Josephson array at offset charge 1/3 on the breathing kagome lattice: moment bootstrap

On the infinite breathing kagome lattice (up and down triangles share corners), each site has a phase θ and an integer charge n = −i∂/∂θ. A site has 2 up bonds and 2 down bonds. With ν = n − 1/3 and θ_ij = θ_i − θ_j,
H = ½ Σ ν_i² − 0.2 Σ_up cos θ_ij − 0.1 Σ_down cos θ_ij.
Bound the ground-state energy per site, e.

Bounds and proved ranges are rounded outwards (lower ends down, upper ends up). Gaps come from the rounded bounds.

A first lower bound is an uncertainty relation. Let C + iS = 0.2 Σ_up exp i(θ − θ_j) + 0.1 Σ_down exp i(θ − θ_j) around a site, so that C² + S² ≤ 0.36. For A = ν − i(2/3)S, A†A ≥ 0 reads ν² ≥ (2/3)C − (4/9)S². A site's energy is at least ½ν² − ½C ≥ (2/9)C² − (1/6)C − 0.08, so e ≥ −0.11125. Using instead ν² ≥ 1/9 and C ≤ 0.6 gives −11/45.

Trial states give the upper bounds 0.0186 from a mean-field product with ⟨n⟩ = 0.25 and |⟨exp iθ⟩| = 0.60; 0.0089 from a product of clusters of 3 sites.

The bootstrap works with the moments of a large periodic lattice's ground state, which stays a ground state when averaged over the space group, complex conjugation and the global phase. Let 1 be a neighbour of site 0 across an up bond and 2 be a neighbour across a down bond, with a prime for another such neighbour, and average over the choices. Products are Weyl-ordered. Then
e = ½⟨ν²⟩ − 0.2⟨cos(θ₀ − θ₁)⟩ − 0.1⟨cos(θ₀ − θ₂)⟩.
Minimizing this under constraints that the ground state obeys gives a lower bound. For any operators O, the matrix ⟨O†O′⟩ is positive (positivity), and ⟨[H, O]⟩ = 0 (stationarity). As no O can lower the energy, the matrix G(O, O′) = ½⟨O†[H, O′] + O′†[H, O]⟩ is positive too (stability). For example,
⟨[H, ν₀ exp i(θ₀ − θ₁)]⟩ = −0.1 − 0.1⟨cos(θ₁ − θ₁′)⟩ − 0.1⟨cos(θ₁ − θ₂)⟩ − ⟨ν₀ν₁ cos(θ₀ − θ₁)⟩ + ⟨ν₀² cos(θ₀ − θ₁)⟩ + 0.1⟨cos(2θ₀ − 2θ₁)⟩ + 0.1⟨cos(2θ₀ − θ₁ − θ₁′)⟩ + 0.1⟨cos(2θ₀ − θ₁ − θ₂)⟩ = 0
⟨[H, ν₀ exp i(θ₀ − θ₂)]⟩ = −0.05 − 0.2⟨cos(θ₁ − θ₂)⟩ − 0.05⟨cos(θ₂ − θ₂′)⟩ − ⟨ν₀ν₂ cos(θ₀ − θ₂)⟩ + ⟨ν₀² cos(θ₀ − θ₂)⟩ + 0.05⟨cos(2θ₀ − 2θ₂)⟩ + 0.2⟨cos(2θ₀ − θ₁ − θ₂)⟩ + 0.05⟨cos(2θ₀ − θ₂ − θ₂′)⟩ = 0
G(exp(iθ), exp(iθ)) = 1/2 + ⟨ν⟩
G(exp(−iθ), exp(−iθ)) = 1/2 − ⟨ν⟩
G(exp i(θ₀ − θ₁), exp i(θ₀ − θ₁)) = 1

The first rung is positivity for the operators 1, ν₀, and ν_j and exp ±iθ_0j for the 4 neighbours j of site 0. Later rungs add stationarity and stability, which grow with the moments in use, and these groups of operators (not counting any that the first rung has):
phases (27 operators): exp iθ within three steps
far (28 operators): ν and exp iθ_ij on bonds with an end within one step
two-step (28 operators): exp iθ_ik for two-step paths ijk that contain site 0
doubles (44 operators): exp 2iθ_ij on bonds at site 0, and exp ±i(θ_ji + θ_jk) for paths ijk that contain site 0
kicks (52 operators): exp iθ_i times 1, ν_i, ν_j or exp iθ_ij, and adjoints, on the same bonds
currents (16 operators): ν_i exp ±iθ_ij there
integers: ⟨O†N(N − 1)O′⟩ is positive for phase factors O, as N = n₀ or n₀ + n_j is a whole number
Each dual certificate is checked in interval arithmetic. Its residual is controlled by a priori bounds from ⟨ν²⟩ ≤ 0.72, which holds because e is at most the energy of n = 0.

Each row keeps the earlier constraints. Where there was a choice, the first column shows the gap that each candidate would leave, and the best was taken. Gaps to 0.0089 are relative to the best trial state's gain over the state n = 0, which is 1/18 − 0.0089 ≈ 0.0467.
gap if added | added | moments | largest matrix | e ≥ | gap | seconds (other candidates excluded)
– | first rung | 24 | 14 | −0.0769 | 184% | 0.01
phases 184%, far 173%, two-step 163%, doubles 132%, kicks 121%, currents 122%, integers 152%, stationarity 184%, stability 184% | kicks | 94 | 26 | −0.0476 | 121% | 0.05
phases 121%, far 120%, two-step 119%, doubles 121%, currents 121%, integers 63%, stationarity 118%, stability 121% | integers | 170 | 26 | −0.0205 | 63% | 0.09
phases 63%, far 62%, two-step 62%, doubles 62%, currents 58%, stationarity 58%, stability 63% | currents | 174 | 30 | −0.0181 | 58% | 0.1
phases 58%, far 49%, two-step 45%, doubles 52%, stationarity 55%, stability 58% | two-step | 582 | 58 | −0.0122 | 45% | 0.4
phases 45%, far 43%, doubles 42%, stationarity 43%, stability 45% | doubles | 965 | 102 | −0.0108 | 42% | 1
phases 42%, far 40%, stationarity 39%, stability 42% | stationarity | 965 | 102 | −0.0095 | 39% | 2
phases 39%, far 36%, stability 39% | far | 1244 | 126 | −0.0081 | 36% | 3
phases 36%, stability 36% | phases | 1308 | 126 | −0.0081 | 36% | 3
– | stability | 1681 | 126 | −0.0081 | 36% | 6
The last rung has 130 stationarity equations. Its gap is 97% without integers, 51% without currents, 41% without doubles, 40% without two-step, 40% without stationarity, 39% without far and still 36% without any one of phases, stability or kicks.

Some optimal moments of the first and last rungs follow. They are uncertified, and quantities at an optimum use their unrounded values. Extremizing a moment on the last rung, with the energy held below the best trial state's, proves a range for it. A dash marks a first-rung moment that isn't in e, or a range that wasn't calculated.
moment | first rung | last rung | proved range
⟨ν⟩ | – | −0.09 | −0.28 to 0.14
⟨ν²⟩ | 0.11 | 0.24 | 0.17 to 0.33
⟨cos(θ₀ − θ₁)⟩ | 0.45 | 0.45 | 0.27 to 0.54
⟨cos(θ₀ − θ₂)⟩ | 0.448 | 0.397 | –
⟨ν₀ν₁⟩ | – | −0.047 | –
⟨cos(2θ₀ − 2θ₁)⟩ | – | 0.039 | –
The mean charge ⟨n⟩ = ⟨ν⟩ + 1/3 is strictly between 0 and 1, which excludes a Mott insulator of integer filling. In all, −0.0081 ≤ e ≤ 0.0089.

With kicks, integers, currents, two-step and doubles added, at other Josephson couplings:
factor | e ≥ | trial state's e | ⟨ν⟩
1/4 | 0.05386 | 0.05401 | −0.3337 to −0.3297
1/2 | 0.0455 | 0.0495 | −0.34 to −0.10
2 | −0.168 | −0.133 | −0.29 to 0.26
4 | −0.555 | −0.517 | −0.28 to 0.28